Counting the levels of BBe⁸⁺ under −3.125 at R = 4

An electron in ℝ³ has H = −½Δ − 5/r_A − 4/r_B in atomic units, with A and B fixed 4 apart. How many states, not counting spin, lie below E = −3.125?

Intervals for energies are rounded outwards (lower ends down, upper ends up). The percentage comes from the printed numbers.

The united atom, of charge 9, has n < 18/5 there, or 1 + 4 + 9 = 14 states. Separate atoms, each shifted by the other charge over R, have 1 + 4 = 5 on A under −17/8 and 1 + 4 = 5 on B under −15/8. The classical phase space holds 7.97. None of this is a proof.

With ξ = (r_A+r_B)/4, η = (r_B−r_A)/4 and axial angular momentum ±m, 2r_Ar_B(H + 3.125) splits into
X = −∂(ξ²−1)∂ + m²/(ξ²−1) + 25(ξ²−1) − 36ξ and Y = −∂(1−η²)∂ + m²/(1−η²) + 25(1−η²) − 4η.
Its positive prefactor keeps the number of negative directions, so each pair of eigenvalues with αᵢ + βⱼ < 0 is one level under −3.125, whose united-atom name has l = j+m and n = i+l+1. On Laguerre and Legendre series X and Y are diagonal plus squares. Dropping all squares gives αᵢ ≥ 10(2i+m+1) − m²/4 − 45.36 and βⱼ ≥ l(l+1) − 4. Keeping the squares among the first N and L coefficients raises these floors, and setting the other coefficients to zero gives ceilings. That brackets the number of levels at each m:
N | L | m=0 | m=1 | m≥2 | states | time
0 | 0 | 0–10 | 0–6 | 0–3 | 0–28 | 1 ms
2 | 3 | 4–9 | 1–3 | 0–1 | 6–17 | 5 ms
3 | 5 | 5–8 | 2 | 0 | 9–12 | 6 ms
4 | 7 | 5 | 2 | 0 | 9 | 7 ms

Here are the eigenvalues, each certified to a unit in its last place, and the last β with which each α has a negative sum. All of them grow with m, so the first empty m ends the list.
m = 0: α = −29.0, −11.9, 9.4, …; β = 5.4, 12.5, 21.2, 26.1, 33.6, …. −29.0 pairs up to 26.1 (1sσ to 4fσ); −11.9 pairs up to 5.4 (2sσ).
m = 1: α = −21.6, −2.2, …; β = 14.7, 20.6, 27.3, …. −21.6 pairs up to 20.6 (2pπ, 3dπ).
m = 2: α = −14.0, …; β = 23.7, …. No sum is negative.
That makes exactly 5 + 2×(2) = 9 states.

Compared with the united atom, 4fσ has sunk below −3.125 while 3sσ, 3pσ, 3pπ and 3dδ have risen above −3.125. The last level in is 3dπ, in [−3.252, −3.251], and the first out is 3pσ, in [−3.058, −3.057]. Phase space was 11% too low.

At R = 2, X's last terms become 6.25(ξ²−1) − 18ξ, and Y's 6.25(1−η²) − 2η.
m = 0: α = −16.5, −8.8, 2.7, …; β = 2.3, 5.3, 9.4, 15.2, 23.2, …. −16.5 pairs up to 15.2 (1sσ to 4fσ); −8.8 pairs up to 5.3 (2sσ, 3pσ).
m = 1: α = −14.1, −4.0, …; β = 6.4, 9.7, 15.4, …. −14.1 pairs up to 9.7 (2pπ, 3dπ).
m = 2: α = −11.21, 0.76, …; β = 11.13, 16.12, …. −11.21 pairs up to 11.13 (3dδ).
m = 3: α = −8.1, …; β = 17.4, …. No sum is negative.
That makes exactly 6 + 2×(2 + 1) = 12 states. From R = 4, the list gains 3dδ and 3pσ.

At R = 8, X's last terms become 100(ξ²−1) − 72ξ, and Y's 100(1−η²) − 8η.
m = 0: α = −54.8, −17.9, 23.2, …; β = 11.4, 26.5, 47.9, 61.1, …. −54.8 pairs up to 47.9 (1sσ to 3dσ); −17.9 pairs up to 11.4 (2sσ).
m = 1: α = −37.4, 1.7, …; β = 30.7, 45.0, …. −37.4 pairs up to 30.7 (2pπ).
m = 2: α = −19.9, …; β = 50.1, …. No sum is negative.
That makes exactly 4 + 2×(1) = 6 states. From R = 4, the list loses 3dπ and 4fσ.